A particle in a convex heptagon

The vertices are A(0, 0), B(7, 0), C(10, 2), D(9, 6), E(3, 5), F(1, 4) and G(0, 3). Bound the lowest eigenvalue λ of the continuum −∇² with hard walls.

Bounds are rounded outwards (lower ones down, upper ones up), and mean energies are rounded up. Gaps and errors come from the printed bounds.

Each side has a linear function d that vanishes on it, and a point's distance from it is d/|∇d|.

side | function | length | value at (6, 3) | length/distance
AB | d₁ = y | 7 | 3 | 7/3
BC | d₂ = 3y + 14 − 2x | √13 | 11 | 13/11
CD | d₃ = 42 − 4x − y | √17 | 15 | 17/15
DE | d₄ = x + 27 − 6y | √37 | 15 | 37/15
EF | d₅ = x + 7 − 2y | √5 | 7 | 5/7
FG | d₆ = x + 3 − y | √2 | 6 | 1/3
GA | d₇ = x | 3 | 6 | 1/2

The area is S = 46.5, the perimeter P = 27.462, and the last column adds up to Q = 8.6628. As 9d₁ + d₂ + 2d₄ = 68, the inradius is R ≤ 68/(9 + √13 + 2√37) ≤ 2.746. With j = 2.4048255… the first zero of J₀, the classical inequalities for convex regions give:

name | inequality | bound
Hersch | λ ≥ (π/2R)² | 0.3272
Makai | λ ≥ (πP/4S)² | 0.2151
Faber–Krahn | λ ≥ πj²/S | 0.3907
Pólya–Szegő | λ ≤ j²Q/2S | 0.5387
Pólya | λ ≤ (πP/2S)² | 0.8606

Next, |∇ψ|² = (∂yψ)² + (∂xψ)². The longest chords in these directions are (17/3)×(0, 1) (between B and (7, 17/3)) and 10×(1, 0) (between C and (0, 2)). On a chord t×v, the squared derivative along v costs at least π²/t², so λ ≥ π²(9/289 + 1/100) ≥ 0.4060.

Barta's bound is the infimum of −∇²φ/φ for a positive φ. With φ = d₁^0.8 d₂^0.2 d₃^0.9 d₄^0.9 d₅^0.1 d₆^0.1 d₇^0.9 that ratio is

0.16/d₁² + 2.08/d₂² + 1.53/d₃² + 3.33/d₄² + 0.45/d₅² + 0.18/d₆² + 0.09/d₇² − 0.96/(d₁d₂) + 1.44/(d₁d₃) + 8.64/(d₁d₄) + 0.32/(d₁d₅) + 0.16/(d₁d₆) − 1.8/(d₂d₃) + 7.2/(d₂d₄) + 0.32/(d₂d₅) + 0.2/(d₂d₆) + 0.72/(d₂d₇) − 3.24/(d₃d₄) + 0.36/(d₃d₅) + 0.54/(d₃d₆) + 6.48/(d₃d₇) − 2.34/(d₄d₅) − 1.26/(d₄d₆) − 1.62/(d₄d₇) − 0.06/(d₅d₆) − 0.18/(d₅d₇) − 0.18/(d₆d₇).

Exact Bernstein coefficients on 15 triangles show it to be at least 0.339. At (5.1, 3.1), where d = (3.1, 13.1, 18.5, 13.5, 5.9, 5, 5.1), it is 0.3403. This bound is below Faber–Krahn's.

Crouzeix–Raviart elements prove λ₂ ≥ 0.847, so Temple's bound is mean − variance/(0.847 − mean). The trial states are d₁d₂d₃d₄d₅d₆d₇ times a polynomial. The mean energy and variance below belong to the polynomial that is best for Temple, and Rayleigh's upper bound has its own.

degree | terms | mean | variance | Temple | Rayleigh | gap/Rayleigh | time
0 | 1 | 0.5834 | 0.199 | no bound | 0.5834 | – | 7 ms
1 | 3 | 0.5584 | 0.172 | no bound | 0.5527 | – | 8 ms
2 | 6 | 0.5251 | 0.1244 | 0.1386 | 0.5111 | 73% | 10 ms
4 | 15 | 0.5415 | 0.0875 | 0.2550 | 0.4951 | 48% | 20 ms
6 | 28 | 0.5531 | 0.06866 | 0.3194 | 0.4891 | 35% | 30 ms
8 | 45 | 0.5576 | 0.05833 | 0.3560 | 0.4865 | 27% | 60 ms

Lehmann–Goerisch with 881 quintic finite-element functions gives 0.4844348 ≤ λ ≤ 0.4844352. Measured from the latter, Temple's error at degree 8 is about 62 times Rayleigh's. At E, with 162.9°, ψ grows as r^1.10, but these polynomials as r².